Closed-form bounds for a Möbius ladder with 7 rungs in the Hubbard model

The 14 sites have one orbital each, and the 21 bonds are 1–2–…–14, 1–8, 1–14, 2–9, 3–10, 4–11, 5–12, 6–13 and 7–14. The Hamiltonian is H = −t Σ hᵢⱼ + U Σ nᵢ↑nᵢ↓, where hᵢⱼ = Σσ (c†ᵢσ cⱼσ + h.c.) hops along a bond. Here t = 1 and U = 1, so energies are in units of t.

We bracket E₀, the lowest energy of this finite lattice model with 14 electrons, from the bond graph and its spectrum. Working figures are rounded, while bounds come from interval arithmetic.

Bounds are rounded outwards (lower ones down, upper ones up), and working figures to the nearest. Gaps and percentages come from the printed bounds.

The graph is bipartite, with the seven sites 1, 3, 5, 7, 9, 11 and 13 on one sublattice and seven on the other, so by Lieb's theorem the ground state has spin 0. Its adjacency matrix A has no zero eigenvalues, and the eigenvalues are ±x, where y = x² solves y⁷ − 21y⁶ + 154y⁵ − 476y⁴ + 595y³ − 343y² + 91y − 9 = 0. So x = 3, 2.24698 (twice), 0.80194 (twice) and 0.55496 (twice). Dropping the repulsion gives E₀ ≥ −2Σx ≥ −20.416.

At half filling the repulsion equals 0.5Σ(nᵢ − 1)². Give each site all of its repulsion and half of each hop. Its d neighbours act as one orbital with hopping √d/2, so that star's lowest energy is 0.25 − √(0.0625 + d). With 14 of degree 3, E₀ ≥ −14×1.5000 = −21.0000, which is below −2Σx.

Langer and Mattis's bound splits H − 3.5 by spin, into two copies of Tσ + 0.25Σsᵢ(nᵢσ − ½), where Tσ is one spin's hopping and sᵢ = 2nᵢ,−σ − 1 = ±1 is conserved. With s the diagonal matrix of those signs, each is at least −½tr√(A² + 0.0625 − 0.25(As + sA)). Changing sign on one sublattice reverses only the last term, so by concavity it can be dropped:
E₀ ≥ 3.5 − tr√(A² + 0.0625) ≈ 3.5 − 2(3.0104 + 2×2.2608 + 2×0.8400 + 2×0.6087) = −17.3588, and the certified bound is E₀ ≥ −17.359.

From above, the free determinant has double occupancy 1/4 on each site, so E₀ ≤ 3.5 − 2Σx ≤ −16.915.

The free determinant Φ can also be mixed with Σ(nᵢ↑ − ½)(nᵢ↓ − ½)Φ. Φ's bond orders pᵢⱼ = (sign A)ᵢⱼ are 0.515 (1–2) and 0.429 (1–8) up to symmetry. Before rounding, they have Σp⁴ = 1.4490 over all pairs and Σp³ = 2.4615 over bonds. By Wick's theorem the new state has norm² v = (14 + 2×1.4490)/16 = 1.0561, and lies (20.4155 + 2×2.4615)/(4v) = 5.9981 above Φ. This two-state mixture has about −16.9155 + 2.99905 − √(2.99905² + v), and gives E₀ ≤ −17.086.

With the two-state mixture, −17.359 ≤ E₀ ≤ −17.086, a gap of 1.6% of that state's binding energy from separate sites. The ground state is also a trial state at any other U′, with energy E₀ + (U′ − 1)D, where D = Σ⟨nᵢ↑nᵢ↓⟩. Langer and Mattis's bound is −20.416 at U′ = 0 and −15.059 at U′ = 2, so (−15.059 + 17.086)/1 ≤ D ≤ (−17.086 + 20.416)/1. The mean double occupancy D/14 therefore lies between 0.144 and 0.238.